Delsarte–Yudin and Cohn–Woo three-point bounds for 41 axes on ℝP⁵ with the logarithmic repulsion −ln r

N = 41 undirected axes in ℝ⁶ act as classical particles. Two at an angle θ have the distance r = sin θ. The energy E sums −ln r over all 820 pairs, and E₀ is its minimum.

Bounds are rounded outwards (lower ones down, upper ones up). The percentages that pairs and triples leave or close come from the printed bounds.

With t = cos²θ, a pair has f(t) = −½ ln(1 − t). The zonal polynomials of ℝP⁵ are P₁ = (6t − 1)/5, P₂ = (80t² − 48t + 3)/35, P₃ = (112t³ − 120t² + 30t − 1)/21, P₄ = (2304t⁴ − 3584t³ + 1680t² − 240t + 5)/165, … By the addition theorem, each structure factor S_k = 1 + (2/41) Σ_pairs P_k(t) is a sum of squares. For h = Σ c_k P_k,
E = 840.5 c₀ − 20.5 h(1) + Σ_pairs (f − h) + 20.5 Σ_(k≥1) c_k S_k,
so E₀ ≥ 840.5 c₀ − 20.5 h(1) if h ≤ f and c₁, c₂, … ≥ 0.

Where should h touch f? The uniform moments are ⟨t^j⟩ = 1/6, 1/16, 1/32, … If S₁ to S_m vanished, a particle's 40 partners would have Σ t^j = 41⟨t^j⟩ − 1 = 35/6, 25/16, 9/32, … up to j = m. Rule m, the Gauss or Radau quadrature for these sums, puts w partners at each root t of a polynomial. As f's derivatives are nonnegative, its Hermite interpolant there is an h ≤ f. Each has c_k ≥ 0, and proves E₀ ≥ 20.5 Σ w f. The last column is the rule's own 1 + Σ w P_(m+1)(t), which no real configuration can make negative. All entries are calculated from the unrounded t and w.
m | polynomial | t (w) | f(t) | lower bound | S_(m+1)
1 | 48t − 7 | 0.146 (40) | 0.07881 | 64.62 | −1.6
2 | t(56t − 15) | 0 (18.22), 0.268 (21.78) | 0, 0.1559 | 69.596 | 0.73
At m = 3, 320t² − 24t − 9 has a root outside (0, 1). Rule 2 has S₄ = 2.1, S₅ = 0.0046, S₆ = 1.4, S₇ = 1.0, S₈ = 0.91, and nothing negative up to k = 14, so by duality those degrees add nothing.

For an explicit h of degree 2, round the nodes to 0, 0.25, 0.25 (doubled where h is tangent). Calculated unrounded and shown to 6 decimals, f's divided differences are
order 0: 0, 0.143841, 0.143841
order 1: 0.575364, 0.666667
order 2: 0.36521
h = 0.575364t + 0.36521t(t − 0.25)
= 0.484062t + 0.36521t²
= 0.103503 + 0.58599 P₁ + 0.159779 P₂.
Here f − h = t(t − 0.25)² f⁽³⁾(ξ)/6 ≥ 0, h(1) = 0.849272 and E₀ ≥ 69.58.

Could real particles follow rule 2? Call its shells A, B. The polynomials ℓ_a = Σ ℓ_ak P_k that are 1 on shell a and 0 on the others are 0.3778 − 3.1111 P₁, 0.6222 + 3.1111 P₁. Sums of their products would be uniform averages, so a pair in shell c, at t, would carry 41 Σ ℓ_ak ℓ_bk P_k(t)/n_k − ℓ_a(1)δ_bc − ℓ_b(1)δ_ac triangles with the other sides a and b, where n_k = 1, 20 counts harmonics. The table uses the unrounded t and ℓ.
ab on c | Gram determinant (best signs) | count
AA on A | 1 | 7.35
AB on A | 0.732 | 9.873
BB on A | 0.464 | 11.905
AA on B | 0.732 | 8.261
AB on B | 0.464 | 9.961
BB on B | 0.474 | 10.816
The counts aren't all integers.

For three distinct particles x, y, z let u = x·y, v = x·z, p = y·z − uv and q = (1 − u²)(1 − v²). The zonal polynomials of the azimuths about x become Q₀ = 1, Q₁ = p, Q₂ = (5p² − q)/4, Q₃ = (7p³ − 3pq)/4, Q₄ = (21p⁴ − 14p²q + q²)/8, Q₅ = (33p⁵ − 30p³q + 5pq²)/8, … Averaged over triples, for i, j of the parity of k, M_k[i, j] = 39⟨u^i v^j Q_k⟩ + ⟨u^(i+j) (1 − u²)^k⟩ is positive semidefinite, by the same addition theorem, and the Gram determinant requires q ≥ p². A semidefinite program adds this up to total degree D, and interval arithmetic verifies its bound.
D | moments | nearest shells t (w) with w > 0.06, uncertified | lower bound | seconds
8 | 14 | 0 (18.2), 0.27 (21.8) | no gain | 0.3
12 | 33 | 0 (17.6), 0.07 (1), 0.27 (21.1), 0.36 (0.2) | 69.617 | 0.3
16 | 63 | 4×10⁻⁵ (16.2), 0.04 (2.4), 0.18 (2.4), 0.28 (19) | 69.652 | 1.0
20 | 107 | 7×10⁻⁵ (17), 0.07 (1.5), 0.16 (2.3), 0.28 (19), 0.39 (0.2) | 69.661 | 3.4
24 | 168 | 0.001 (17.7), 0.16 (3.2), 0.28 (19.1) | 69.662 | 32

The best of 1000 numerical descents has, numerically, 5 kinds of site (18 + 9 + 6 + 6 + 2), with t from 0 to 0.379. Its verified energy gives 69.662 ≤ E₀ ≤ 69.844. Random positions average 90.05, so the correlation energy (the amount that the upper bound saves) is 20.21. Pairs alone leave 1.2% of the correlation energy. Triples close 0% of that at D = 8, 8.5% at D = 12, 22.6% at D = 16, 26.2% at D = 20 and 26.6% at D = 24, leaving 0.90%.

At D = 16 the gain over pairs (uncertified) falls to 87% without q ≥ p², 50% without M₁, 18% without M₂, 45% without M₃, 78% without M₄ and 72% without M₅. It stays above 95% without M₀. These tests don't cover the other constraints. At D = 24, S₁ to S₄ are 0, 0.0010, 0.78, 2.0 in the relaxed optimum (where 0 means under 10⁻⁴) and 0.00031, 0.021, 0.85, 1.8 in the trial. On the trial, the certificate's slack comes from M₅ (36%), penalized triangles (21%), M₂ (17%), M₃ (13%), M₄ (6%) and smaller terms (7%). No pair's slack can exceed the gap, so interval bounds on it show that a ground state has every r ≥ 0.12.